Free energy of a lattice gas with plaquette interactions

Each site of the infinite square lattice is empty (0) or occupied (1). Every 2×2 block has Boltzmann weight 1 with no particle, just an adjacent pair or three particles; 2 with just a diagonal pair; and is otherwise forbidden. Bound κ = lim Z^(1/N), where Z sums these weights on a rectangle of N sites with free boundaries. The free energy per site is −kT ln κ.

Bounds are rounded outwards (lower ones down, upper ones up), and the gaps between them come from the printed numbers.

Let λₙ and μₙ be the growth factors of Z per row on an open strip and on a cylinder, with rows of n sites. Building Z column by column instead uses a matrix S that is symmetric, because the weights are mirror symmetric. Rayleigh's principle for S, with half of a strip as trial vector, gives κ^(n−m) ≥ λₙ/λₘ for odd m < n, and tr Sⁿ gives κⁿ ≤ μₙ for even n (Calkin–Wilf).

Each growth factor is the top eigenvalue of a transfer matrix T. Rows equivalent under spatial symmetry form one class. Entry (i, j) sums the weights of all rows of class j that can follow one of class i. Rows that are forbidden, or that nothing can follow, are left out.

Strip of 1, on 0, 1: T = [1 1; 1 1], so λ₁ = 2.
Strip of 2, on 00, 01, 11: T = [1 0 1; 0 3 1; 1 2 0] has the characteristic factor x² − 5x + 5, so λ₂ = (5 + √5)/2 ≈ 3.6180.
Cylinder of 2, joined both ways round, on 00, 01, 11: T = [1 0 1; 0 5 1; 1 2 0] has the characteristic factor x³ − 6x² + 2x + 7, so μ₂ ≈ 5.3876.
Strip of 3, on 000, 001, 010, 011, 101, 111: T = [1 0 0 0 0 1; 0 1 0 2 0 1; 0 0 1 2 4 1; 0 2 1 1 2 0; 0 0 4 4 1 1; 1 2 1 0 1 0] has the characteristic factor x⁴ − 5x³ − 20x² + 35x + 5, so λ₃ ≈ 7.1072.
Cylinder of 3, on 000, 001, 011, 111: T = [1 0 0 1; 0 1 4 1; 0 4 4 0; 1 3 0 0] has the characteristic factor x³ − 6x² − 11x + 32, so μ₃ ≈ 6.9213.
Strip of 4, on 0000, 0001, 0010, 0011, 0101, 0110, 0111, 1001, 1011, 1111: T = [1 0 0 0 0 0 0 0 0 1; 0 1 0 0 0 0 2 0 0 1; 0 0 1 1 0 0 1 0 4 1; 0 0 1 2 0 0 1 0 2 0; 0 0 0 0 9 2 3 0 5 1; 0 0 0 0 4 0 0 4 4 0; 0 2 1 1 3 0 0 2 1 0; 0 0 0 0 0 4 4 1 0 1; 0 0 4 2 5 2 1 0 2 0; 1 2 2 0 2 0 0 1 0 0] maps (4, 17, 63, 39, 265, 140, 86, 72, 164, 53) to (57, 242, 897, 555, 3796, 2004, 1239, 1029, 2349, 766), so 555/39 ≤ λ₄ ≤ 766/53. Numerically, λ₄ ≈ 14.325.
Cylinder of 4, on 0000, 0001, 0011, 0101, 0111, 1111: T = [1 0 0 0 0 1; 0 1 0 0 4 1; 0 0 4 0 4 0; 0 0 0 17 10 1; 0 4 4 5 1 0; 1 4 0 2 0 0] maps (1, 11, 12, 166, 48, 19) to (20, 222, 240, 3321, 970, 377), so 377/19 ≤ μ₄ ≤ 970/48. Numerically, μ₄ ≈ 20.035.
Cylinder of 6, on 000000, 000001, 000011, 000101, 000111, 001001, 001011, 001111, 010101, 010111, 011011, 011111, 111111: T = [1 0 0 0 0 0 0 0 0 0 0 0 1; 0 1 0 0 0 0 0 0 0 0 0 4 1; 0 0 0 0 0 0 0 4 0 0 0 4 0; 0 0 0 1 1 0 0 0 0 16 0 9 1; 0 0 0 1 4 0 0 4 0 4 0 1 0; 0 0 0 0 0 1 0 2 0 0 16 8 1; 0 0 0 0 0 0 18 4 0 10 8 4 0; 0 0 4 0 4 1 8 1 0 4 0 0 0; 0 0 0 0 0 0 0 0 65 51 12 15 1; 0 0 0 16 4 0 20 4 17 6 4 1 0; 0 0 0 0 0 16 32 0 8 8 8 0 0; 0 4 4 9 1 4 8 0 5 1 0 0 0; 1 6 0 6 0 3 0 0 2 0 0 0 0], so μ₆ ≈ 82.016.

Each eigenvalue lies between a Rayleigh quotient and the largest ratio (Tv)ᵢ/vᵢ of a positive vector (Collatz–Wielandt), and what follows uses those enclosures unrounded, or the exact values. The table skips some odd n, takes the best m, and gives the least gap so far in ln κ over the estimated entropy, Δ ≈ 0.16 per site.
n | m | κ ≥ | κ ≤ | gap/Δ | time
2 | 1 | 1.8090 | 2.3212 | 156% | <0.01 s
3 | 1 | 1.8851 | – | 130% | <0.01 s
4 | 3 | 2.0155 | 2.1157 | 30% | <0.01 s
5 | 3 | 2.0272 | – | 27% | <0.01 s
6 | 5 | 2.0482 | 2.0845 | 11% | <0.01 s
8 | 7 | 2.0568 | 2.0759 | 5.8% | <0.01 s
10 | 9 | 2.0604 | 2.0726 | 3.7% | <0.01 s
12 | 11 | 2.0624 | 2.0710 | 2.6% | 0.03 s
14 | 13 | 2.0637 | 2.0701 | 1.9% | 0.2 s
16 | 15 | 2.0646 | 2.0696 | 1.5% | 1 s

Parity matters here: μ₃^(1/3) = 1.906 is below κ. The trial vector may also weight the states 0, 1 along each side of the strip: (5, 6) lifts √(λ₃/λ₁) from 1.8851 to 1.8950.

Altogether 0.7249 ≤ ln κ ≤ 0.7274. With all weights raised to the powers 1 ∓ 0.2, μ₁₆ gives κ ≤ 1.8723 and κ ≤ 2.3400. As ln κ is convex in that power, chords to κ ≥ 2.0646 bound its slope, the mean log weight per site: 0.48 ≤ ⟨ln w⟩ ≤ 0.63. So the entropy has 0.09 ≤ ln κ − ⟨ln w⟩ ≤ 0.25.